A local average in the hard-core lattice gas on the prismatic pentagonal lattice

The infinite prismatic pentagonal lattice has sites A, B and C in each cell (x,y). The bonds are A–B, A–B(−1,0), A–C(0,−1), B–C, C–C(1,0) and their translates, where a bare letter means cell 0. Each site holds n = 0 or 1 particles. The Boltzmann weight has a factor (1 − nᵢnⱼ) for each bond. Bound ⟨nᵢ⟩ on site B, averaged over the lattice's symmetries, in any periodic Gibbs state.

Bounds are rounded outwards (lower ones down, upper ones up), and the gaps between them come from the printed numbers.

Averaging over lattice symmetries keeps a state Gibbs. In a Gibbs state any finite set of free sites has Boltzmann probabilities given its boundary (the Dobrushin–Lanford–Ruelle equations), but the boundary's distribution is unknown. So any quantity's average lies between its least and greatest conditional mean, and terms that average to zero by symmetry may be added to it first. The tables give these conditional means, with one boundary state for each distinct row of means, and in each ⟨X⟩ is the wanted average. Boundary states that break an exclusion, or leave the free sites no allowed state, cannot occur and are left out.

Let site 0 = A be free, with the boundary 1 = B, 2 = B(−1,0), 3 = C(0,−1). Take X = n₀ and Y = (n₁ + n₂)/2. By symmetry ⟨X⟩ = ⟨Y⟩.
boundary | odds 0:1 | X | Y | X − (X − Y) | X − (1/3)(X − Y)
000 | 1:1 | 1/2 | 0 | 0 | 1/3
001 | 1:0 | 0 | 0 | 0 | 0
010 | 1:0 | 0 | 1/2 | 0.500 | 0.167
110 | 1:0 | 0 | 1 | 1.000 | 1/3
X − (X − Y) is least at 000 and 001, so ⟨X⟩ ≥ 0. X − (1/3)(X − Y) is greatest at 000 and 110, so ⟨X⟩ ≤ 1/3.

Let sites 0 = C(0,−1) and 1 = A be free, with the boundary 2 = B(0,−1), 3 = C(1,−1), 4 = C(−1,−1), 5 = B, 6 = B(−1,0). Take X = n₁ and Y = (n₅ + n₆)/2. By symmetry ⟨X⟩ = ⟨Y⟩.
boundary | odds 00:01:10 | X | Y | X − (2/5)(X − Y) | X − (1/3)(X − Y)
00000 | 1:1:1 | 1/3 | 0 | 1/5 | 0.222
00001 | 1:0:1 | 0 | 1/2 | 1/5 | 0.167
00011 | 1:0:1 | 0 | 1 | 0.400 | 1/3
00100 | 1:1:0 | 1/2 | 0 | 0.300 | 1/3
X − (2/5)(X − Y) is least at 00000 and 00001, so ⟨X⟩ ≥ 1/5. X − (1/3)(X − Y) is greatest at 00011 and 00100, so ⟨X⟩ ≤ 1/3.

Let sites 0 = B(−1,0) and 1 = A be free, with the boundary 2 = A(−1,0), 3 = C(−1,0), 4 = B, 5 = C(0,−1). Take X = (n₀ + n₁)/2 and Y = (n₂ + n₄)/2. By symmetry ⟨X⟩ = ⟨Y⟩.
boundary | odds 00:01:10 | X | Y | X − (X − Y) | X − (1/7)(X − Y)
0000 | 1:1:1 | 1/3 | 0 | 0 | 2/7
0001 | 1:0:1 | 1/4 | 0 | 0 | 0.214
0010 | 1:0:1 | 1/4 | 1/2 | 0.500 | 2/7
0101 | 1:0:0 | 0 | 0 | 0 | 0
0110 | 1:0:0 | 0 | 1/2 | 0.500 | 0.071
1010 | 1:0:0 | 0 | 1 | 1.000 | 0.143
X − (X − Y) is least at 0000, 0001 and 0101, so ⟨X⟩ ≥ 0. X − (1/7)(X − Y) is greatest at 0000 and 0010, so ⟨X⟩ ≤ 2/7.

Let sites 0 = B(0,−1), 1 = C(0,−1) and 2 = A be free, with the boundary 3 = A(0,−1), 4 = A(1,−1), 5 = C(1,−1), 6 = C(−1,−1), 7 = B, 8 = B(−1,0). Take X = (n₀ + n₂)/2, Y = (n₃ + n₄ + n₇ + n₈)/4, V = n₁ and W = (n₅ + n₆)/2. By symmetry ⟨X⟩ = ⟨Y⟩ and ⟨V⟩ = ⟨W⟩.
boundary | odds 000:001:010:100:101 | X | Y | V | W | X − (10/21)(X − Y) + (1/41)(V − W) | X − (5/19)(X − Y) + (2/19)(V − W)
000000 | 1:1:1:1:1 | 2/5 | 0 | 1/5 | 0 | 0.214 | 6/19
000001 | 1:0:1:1:0 | 1/6 | 1/4 | 1/3 | 0 | 0.214 | 0.224
000011 | 1:0:1:1:0 | 1/6 | 1/2 | 1/3 | 0 | 0.334 | 0.289
000100 | 1:1:0:1:1 | 1/2 | 0 | 0 | 1/2 | 0.250 | 6/19
000101 | 1:0:0:1:0 | 1/4 | 1/4 | 0 | 1/2 | 0.238 | 0.197
000111 | 1:0:0:1:0 | 1/4 | 1/2 | 0 | 1/2 | 0.357 | 0.263
001100 | 1:1:0:1:1 | 1/2 | 0 | 0 | 1 | 0.238 | 0.263
001101 | 1:0:0:1:0 | 1/4 | 1/4 | 0 | 1 | 0.226 | 0.145
001111 | 1:0:0:1:0 | 1/4 | 1/2 | 0 | 1 | 0.345 | 0.211
010001 | 1:0:1:0:0 | 0 | 1/2 | 1/2 | 0 | 0.250 | 0.184
010011 | 1:0:1:0:0 | 0 | 3/4 | 1/2 | 0 | 0.369 | 0.250
010101 | 1:0:0:0:0 | 0 | 1/2 | 0 | 1/2 | 0.226 | 0.079
010111 | 1:0:0:0:0 | 0 | 3/4 | 0 | 1/2 | 0.345 | 0.145
011101 | 1:0:0:0:0 | 0 | 1/2 | 0 | 1 | 184/861 | 0.026
011111 | 1:0:0:0:0 | 0 | 3/4 | 0 | 1 | 0.333 | 0.092
110011 | 1:0:1:0:0 | 0 | 1 | 1/2 | 0 | 0.488 | 6/19
110111 | 1:0:0:0:0 | 0 | 1 | 0 | 1/2 | 0.464 | 0.211
111111 | 1:0:0:0:0 | 0 | 1 | 0 | 1 | 0.452 | 0.158
X − (10/21)(X − Y) + (1/41)(V − W) is least at 011101, so ⟨X⟩ ≥ 184/861. X − (5/19)(X − Y) + (2/19)(V − W) is greatest at 000000, 000100 and 110011, so ⟨X⟩ ≤ 6/19.

Using every such identity gives a linear program for the boundary states' probabilities. Each row below adds one set of free sites, which replaces any that it contains. Gaps are relative to |⟨nᵢ⟩|, which is 0.245 at the last row's midpoint.
region added | unknowns | ⟨nᵢ⟩ ≥ | ⟨nᵢ⟩ ≤ | gap | time
each single site | 15 | 0.166 | 0.334 | 69% | <0.01 s
B(−1,0), A | 19 | 0.166 | 0.278 | 46% | <0.01 s
C(0,−1), A | 30 | 0.205 | 0.258 | 22% | <0.01 s
C, C(1,0) | 54 | 0.207 | 0.258 | 21% | 0.01 s
A, B, A(1,0) | 58 | 0.231 | 0.256 | 10% | 0.02 s
B(0,−1), C(0,−1), A | 62 | 0.236 | 0.256 | 8.2% | 0.02 s
B(−1,0), A, B, A(1,0) | 69 | 0.237 | 0.253 | 6.5% | 0.02 s
A, B, A(1,0), B(1,0), A(2,0) | 81 | 0.2399 | 0.2490 | 3.7% | 0.02 s
C(1,−1), A, B, A(1,0), B(1,0), A(2,0) | 100 | 0.2414 | 0.2486 | 2.9% | 0.05 s
B(−1,0), A, B, C, A(1,0), B(1,0), A(0,1) | 124 | 0.2423 | 0.2469 | 1.9% | 0.06 s

In row 10, the range is [0.1111, 0.4001] from one region and its own symmetries alone, [0.2310, 0.2537] with identities between single sites and [0.2412, 0.2471] with those between pairs. With an added weight w^(nᵢ) for each site, row 10 gives [0.2257, 0.2290] at w = 4/5, [0.2325, 0.2363] at w = 7/8, [0.2517, 0.2573] at w = 8/7 and [0.2578, 0.2641] at w = 5/4.